Gap of a frustration-free condensate with 4 modes

N bosons with annihilators a, b, c, d have the Hamiltonian H/N, where H = 3B₁†B₁ + 3B₂†B₂ + B₃†B₃ + 2B₄†B₄ + 2B₅†B₅ and
B₁ = 2ab − bc
B₂ = 2ac − bc
B₃ = b² − 2bd
B₄ = b² − 2cd
B₅ = c² − 2cd
Bound the least nonzero level Δ as N → ∞.

All bounds are rounded outwards (lower ones down, upper ones up). The percentage width comes from the printed bounds.

H is a sum of positive terms hᵢⱼ, one for each pair of particles. On monomials in the creation operators it acts by differentiation, and is an integer matrix. Two particles: H = [[12,0,−6], [0,12,−6], [−6,−6,6]] on ab,ac,bc; H = [[6,−2,0,−4], [−4,4,0,0], [0,0,4,−4], [−8,0,−8,16]] on b²,bd,c²,cd; and H = 0 on any other pair. So a pair term has norm at most 20.285.

Upper bounds. A condensate φ on which every B vanishes has zero energy. Move one boson to an eigenvector of the weighted sum of ∇B∇Bᵀ/|φ|². That state is an eigenstate of H/N up to an error of order 1/√N, so each nonzero eigenvalue x is at least Δ. A search for condensates with low x gave these examples. By amplitudes a:b:c:d,
1:0:0:0 has [[0,0,0,0], [0,12,0,0], [0,0,12,0], [0,0,0,0]], x²(x − 12)² = 0, so Δ ≤ 12.
0:0:0:1 has [[0,0,0,0], [0,4,0,0], [0,0,16,0], [0,0,0,0]], x²(x − 4)(x − 16) = 0, so Δ ≤ 4.
1:0:0:6 has [[0,0,0,0], [0,156,0,0], [0,0,588,0], [0,0,0,0]]/37, x²(37x − 156)(37x − 588) = 0, so Δ ≤ 156/37.
1:2:2:1 has [[48,−12,−12,0], [−12,24,−8,−20], [−12,−8,14,0], [0,−20,0,40]]/5, x(25x³ − 630x² + 4848x − 10560) = 0, so Δ ≤ 3.685.

Lower bounds. H² sums products of pair terms that coincide (≥ 0), share one particle (T) or are disjoint (R ≥ 0). If T + tR ≥ κH for n particles and some fixed t, averaging over the n-subsets of N particles gives T + tR(n − 3)/(N − 3) ≥ κH(N − 2)/(n − 2). For large N the left side is at most H², so Δ ≥ κ/(n − 2).

Lower bounds on Δ as n grows. Knabe's version uses only the n-particle gap ε and the pair term's norm, and the other columns are κ/(n − 2):
n | largest matrix | gap ε of H ≥ | Knabe (ε − 20.285)/(n − 2) | t = 0 | t = 1 | t = 100 | seconds
3 | 16 | 3.942 | none | fails (≈ −4.8) | fails (≈ −4.8) | fails (≈ −4.8) | 0.01
4 | 30 | 6.719 | none | fails (≈ −2.1) | 0.827 | 2.89 | 0.02
5 | 50 | 9.948 | none | 0.640 | 1.60 | 3.595 | 0.03
7 | 112 | 17.64 | none | 1.14 | 2.35 | 3.663 | 0.06
10 | 275 | 29.69 | 1.17 | 1.35 | 2.87 | 3.673 | 0.3

So 3.673 ≤ Δ ≤ 3.685, a width of 0.33% of the upper bound. A worst state (uncertified) at n = 10, t = 100 has mean composition 9:39:41:11%, against 10:40:40:10% for the best condensate above.